Linear H₄³⁺ along a magnetic field of 2.4e8 T

Nuclei of charges 1, 1, 1 and 1 are fixed on the z axis at −0.3, −0.1, 0.1 and 0.3, at distances r₁, r₂, r₃ and r₄ from the electron. In atomic units the nonrelativistic electron has H = ½(p + A)² − 500 − 1/r₁ − 1/r₂ − 1/r₃ − 1/r₄, with A = 500(−y, x, 0), so B = 1000, and the lowest Landau level is at 0. In the 3D continuum, enclose E, the lowest level with L_z = 0.

Bounds, including those on constants and percentages, are rounded outwards (lower ones down, upper ones up), as are the least and greatest depths. Gaps and percentages come from the printed numbers.

A share 0.17 of p²/2 holds the united charge's level n = 1 at −8/0.17, and lowers the Landau level by 500(1 − √0.83) ≈ 44.5, so E ≥ −91.6.

The Landau level n costs 1000n. Let Vₙ(z) be the attraction's element between levels 0 and n. A unit charge at the origin has V₀ = √500·g, with ζ = √500·|z| and g = √π exp(ζ²) erfc ζ. That peaks at √(500π) ≤ 39.7, where (Vₙ/V₀)² = 1/4, 9/64 and 25/256 for n = 1, 2, 3, and falls as 1/|z| − 0.001/|z|³. On n ≥ 1, a computed matrix norm gives 1/r ≤ 1.61n√B, so the attraction uses at most 4·1.61/√1000 ≤ 0.21 of those levels' cost. Completing the square on them puts E between the lowest levels of the 1D wells V₀ (of all the nuclei) and
  W = V₀ + Y/0.79,  Y = Σ Vₙχₙ over all n ≥ 1.
Freezing z gives χₙ = Vₙ/(1000n), and Schur's test allows the smoothed χₙ = (1000n + ½p_z²)⁻¹Vₙ. The table's Y is summed from unrounded Vₙ.
z | axial attraction | V₀ | V₁ | V₂ | frozen Y | smoothed Y
0 | 26.7 | 25.0 | 1.36 | 0.22 | 0.0019 | 0.0029
0.1 | ∞ | 51.9 | 20.0 | 15 | 0.70 | 0.36
0.2 | 25.3 | 23.7 | 1.33 | 0.22 | 0.0018 | 0.0028
0.3 | ∞ | 48.7 | 19.9 | 15 | 0.70 | 0.35
0.31 | 109 | 40.0 | 12.3 | 7.8 | 0.21 | 0.16
0.32 | 58.5 | 33.9 | 7.96 | 4.2 | 0.076 | 0.077
0.34 | 33.0 | 26.1 | 3.69 | 1.4 | 0.015 | 0.020
0.38 | 19.6 | 18.2 | 1.11 | 0.23 | 0.0013 | 0.0020
0.5 | 10.4 | 10.3 | 0.131 | 0.0071 | 1.7e-5 | 2.0e-5
1.1 | 3.80 | 3.79 | 0.00387 | 1.4e-5 | 1.5e-8 | 1.5e-8

The nodes of u″ = −q²u, q² = 2(depth + ε), count the levels below ε. Take ε = −32.3 with the frozen W's greatest depth in each step, and ε = −22.9 with V₀'s least. Start from u′(0) = 0, by symmetry, and carry q and u′/u unrounded.
z | greatest | q | final u′/u | least | q | final u′/u
0 to 0.05 | 29 | 2.57i | 0.328 | 25 | 2.05 | −0.211
0.05 to 0.08 | 38.2 | 3.44 | −0.0268 | 28.9 | 3.46 | −0.576
0.08 to 0.1 | 52.8 | 6.40 | −0.852 | 37.9 | 5.48 | −1.19
0.1 to 0.12 | 52.8 | 6.40 | −1.71 | 37.7 | 5.44 | −1.83
0.12 to 0.14 | 37.9 | 3.35 | −2.00 | 30.5 | 3.90 | −2.22
0.14 to 0.19 | 30.6 | 1.84i | −2.03 | 23.9 | 1.41 | −2.61
0.19 to 0.26 | 28.8 | 2.65i | −1.80 | 23.6 | 1.18 | −3.31
0.26 to 0.29 | 41 | 4.17 | −2.46 | 28.7 | 3.41 | −4.06
0.29 to 0.32 | 49.6 | 5.88 | −3.79 | 33.9 | 4.69 | −5.39
0.32 to 0.38 | 34.1 | 1.90 | −5.19 | 18.1 | 3.10i | −7.08
Beyond 0.38 the depths 18.2 and 0 add a node if u′/u < −5.31 and −6.77. With 0 and 1 nodes in z > 0, −32.3 ≤ E ≤ −22.9.

With fine steps, and χ₁ to χ_N smoothed and used in the trial f(z)(|0⟩ + Σχₙ|n⟩):
N | lower | upper | gap/binding | seconds
0 | −26.962 | −26.879 | 0.31% | 0.7
1 | −26.949 | −26.913 | 0.13% | 0.7
3 | −26.946 | −26.922 | 0.089% | 0.7
10 | −26.944 | −26.926 | 0.067% | 0.7
40 | −26.944 | −26.926 | 0.067% | 0.7
Relative gaps use the electron's binding energy at the best upper bound, 26.926, or about 733 eV. The adiabatic approximation, which keeps V₀ alone, has its level between −26.882 and −26.879. So the fine steps account for a gap of at most 0.012%, and that approximation misses between 0.16% and 0.25% of the binding. The binding energy is overstated 3.4 times by the shared kinetic energy.

The adiabatic state has ⟨V₀⟩ ≈ 29.9 and √⟨z²⟩ ≈ 0.206 (uncertified), and rms distance from the axis √(2/1000) ≈ 0.0447.

At spacing R the nuclei repel with (13/3)/R:
R | E from | to | total from | to
0.05 | −44.97 | −44.88 | 41.69 | 41.79
0.1 | −36.89 | −36.84 | 6.44 | 6.50
0.15 | −31.10 | −31.07 | −2.22 | −2.18
0.2 | −26.95 | −26.92 | −5.29 | −5.25
0.3 | −21.48 | −21.46 | −7.04 | −7.01
0.4 | −18.09 | −18.07 | −7.26 | −7.23
0.8 | −12.10 | −12.08 | −6.69 | −6.66
So among equal spacings the total has a local minimum between R = 0.3 and 0.8. A lone H with L_z = 0 has its lowest level between −7.67 and −7.66, below every total here.